Densest packings on the pyrochlore lattice that avoid given separations

The infinite pyrochlore lattice has sites (0,0,0), (1,1,0), (1,0,1), (0,1,1), repeated with periods (2,2,0), (2,0,2) and (0,2,2), with metric R² = x² + y² + z². Each site has an occupation n = 0 or 1. Pairs fall into symmetry classes, and no two particles may form a pair of an excluded class.

class | R² | example | pairs per site
1 | 2 | (0,0,0) to (1,1,0) | 3
2 | 6 | (0,0,0) to (2,−1,1) | 6
3 | 8 | (0,0,0) to (−2,2,0), no site at its midpoint | 3
3′ | 8 | (0,0,0) to (2,2,0), a site at its midpoint | 3

Bound the greatest density θ of this hard-core gas, over all configurations, when the excluded classes are {1}, {1, 2}, {1, 2, 3} or {1, 2, 3, 3′}.

An inequality that holds in every state of a small cluster can be averaged over all the cluster's symmetry images. That makes it a linear constraint on θ = ⟨n⟩ in any configuration, periodic or not. Below, a, b, c, … are the values on a cluster's sites, in order, and brackets give the classes of their pairs.

Excluding {1}.
On the pair a (0,0,0), b (1,1,0) [excluded], ⟨(1−a)(1−b)⟩ = 1 − 2θ ≥ 0. Hence θ ≤ 1/2.
On the equilateral triangle a (0,0,0), b (1,1,0), c (1,0,1) [all pairs excluded], only one particle fits, so 1 − 3θ ≥ 0. Hence θ ≤ 1/3.
On the regular tetrahedron a (0,0,0), b (1,1,0), c (1,0,1), d (0,1,1) [all pairs excluded], only one particle fits, so 1 − 4θ ≥ 0. Hence θ ≤ 1/4.
With particles only where x − y − z ≡ 2 mod 4 (4-site cell, space group R-3m), θ = 1/4 is attained.

Excluding {1, 2}. The bound θ ≤ 1/4 still holds.
With the same packing, θ = 1/4 is attained.

Excluding {1, 2, 3}.
On a (1,1,0), b (2,2,0), c (1,0,1), d (0,1,1), e (2,0,2), f (0,2,2) [all pairs excluded], only one particle fits, so 1 − 6θ ≥ 0. Hence θ ≤ 1/6.
With particles only at (0,0,0), (2,2,0), (−1,3,0), (1,5,0), (0,−1,3), (3,0,3), (−2,1,3), (1,2,3), with periods (4,4,0), (4,−4,0), (2,0,6) (48-site cell, space group C2/c), θ = 1/6 is attained.

Excluding {1, 2, 3, 3′}.
On a cluster of 23 sites, optimized weights (not listed), checked on all 300 allowed states, give 4 − 35θ ≥ 0. Hence θ ≤ 4/35.
With particles only at (0,0,0), (3,3,0), (3,0,3), (0,3,3), with periods (4,0,0), (2,6,0), (2,0,6) (36-site cell, space group I4₁/amd), θ = 1/9, which is 1/315 short.

excluded classes | sites in the largest cluster that the bound uses | upper bound | packing's density | gap relative to that density
{1} | 4 | 1/4 | 1/4 | 0
{1, 2} | 4 | 1/4 | 1/4 | 0
{1, 2, 3} | 6 | 1/6 | 1/6 | 0
{1, 2, 3, 3′} | 23 | 4/35 | 1/9 | 2.9%